Six spin-½ electrons on Haldane's sphere at 2l = 7 with V₁ repulsion, total spin 2

N = 6 spin-½ electrons share the 8 orbitals of one Landau level on a sphere, a finite shell with l = 7/2. That is one flux quantum below the value 2l = (3/2) N − 1 of the singlet ν = 2/3 state. With n_m the number of pairs of angular momentum 2l − m (spin triplets for odd m, singlets otherwise), and Haldane's pseudopotentials V_m as coefficients,
H = n₁.
Bound the lowest energy E with total spin S = 2.

After allowing for any numerical error, bounds are rounded outwards (lower ones down, upper ones up), and the certificate's constant down. Gaps come from the printed numbers.

The 8 numbers n_m ≥ 0 sum to 15, of which S(S + 1)/2 + 3N(N − 2)/8 = 12 are triplets. Spread evenly over the pair states they give 5.571, the mean energy of all 420 states with S = S_z = 2. The best S = 2 vector in 42 occupation states (10 ms) gives E ≤ 3.623. Gaps to the upper bound are given as shares of the 1.948 gained below that mean.

Minimizing ⟨H⟩ over mean n_m, under conditions that every state obeys, bounds E from below. The rank-k density multipole has the square G_k = 6 + 2 Σ R_k(m) n_m ≥ 0, where the 6j symbol in R_k(m) = 8(−1)^m{7/2 7/2 7−m; 7/2 7/2 k} makes it a polynomial in x = (7 − m)(8 − m)/31.5 − 1: R₁ = x, R₂ = (63 x² + 2 x − 21)/40. The spin density gives G′_k = 18 + 2 (Σ_triplet − 3 Σ_singlet) R_k n_m ≥ 0.
The G_k with k ≤ 4 leave the bound at the trivial 0.
With G₁, …, G₅ alone, the minimum 0.121 has n₀ = 3, n₁ = 4/33, n₃ = 105/11 and n₅ = 7/3, where R₅ ≈ 0.016, −0.124, −0.446, 0.524 and G₁ = G₅ = 0.
With G₁, …, G₆ alone, the minimum 0.727 has n₀ = 3, n₁ = 8/11, n₃ ≈ 8.23, n₅ = 32/13 and n₇ = 15/26, where R₆ ≈ 0.002, −0.026, −0.333, −0.333, 1.000 and G₁ = G₅ = G₆ = 0.
Each row gives the bound, and the multipole that its minimum violates most (relative to its constant term), both from unrounded n_m.
conditions | E ≥ | gap | worst multipole | time
G_k, k ≤ 4 | 0.000 | 186% | G′₁ = −6.7 | <1 ms
G_k, k ≤ 5 | 0.121 | 180% | G′₁ = −6.7 | <1 ms
G_k, k ≤ 6 | 0.727 | 149% | G′₁ = −6.7 | 1 ms
all G_k, G′_k | 1.289 | 120% | all ≥ 0 | 1 ms

A rounded certificate for the full linear program subtracts
0.391 G₁ + 0.218 G₅ + 0.317 G₆ + 0.084 G′₁ + 0.976 (triplets − 12)
from H, leaving the constant 4.64400 and pair energies ≥ −0.22482. So E ≥ −15·0.22482 + 4.64400 ≥ 1.271. The best trial state's excess of 2.352 over that sits, by unrounded values, in G′₁ (36%), G₆ (22%), G₅ (20%), G₁ (13%) and n₆ (6%), with the other 3% in smaller terms. The unrounded certificate, which isn't printed, proves the stronger 1.289.

For cubic O, O†O + OO† has no three-body part, so it constrains the n_m too. Its positivity for O = a†a†a† (T1: 16 blocks up to 3×3, 30 ms) gives 1.327 (gap 118%). Adding O = a†a†a (T2: 21 blocks up to 8×8, 70 ms) gives 2.543 (gap 55%). In all, 2.543 ≤ E ≤ 3.623, with the lower bound from the run with T2, whose own certificate isn't printed.

The mean n_m at each optimum, and the structure factor from all the unrounded n_m (uncertified):
m | x | spread evenly | linear program | + T1, T2 | best trial
0 | 0.78 | 1.25 | 1.99 | 1.58 | 1.22
1 | 0.33 | 5.57 | 1.29 | 2.54 | 3.62
2 | −0.05 | 0.92 | 1.01 | 0.64 | 0.96
3 | −0.37 | 3.86 | 8.57 | 7.01 | 6.00
4 | −0.62 | 0.58 | 0 | 0.78 | 0.63
5 | −0.81 | 2.14 | 1.79 | 2.34 | 2.12
6 | −0.94 | 0.25 | 0 | 0.00 | 0.19
7 | −1.00 | 0.43 | 0.36 | 0.11 | 0.25
G_k/6 for k = 1, …, 7, linear program: 0, 0.43, 2.02, 1.29, 0, 0, 0.41.
+ T1, T2: 0.00, 0.48, 1.73, 0.77, 0.31, 0.14, 0.49.
Best trial: 0.13, 0.43, 1.26, 0.77, 0.36, 0.28, 0.54.

The same conditions, spin by spin:
S | E ≥ | E ≤
0 | 0.000 | 0.425
1 | 0.693 | 1.534
2 | 2.543 | 3.623
3 | 5.518 | 6.501
So the ground state has S = 0. A Zeeman term −B S_z forces S = 3 when B > 3.958, and can't when 0 ≤ B < 1.992.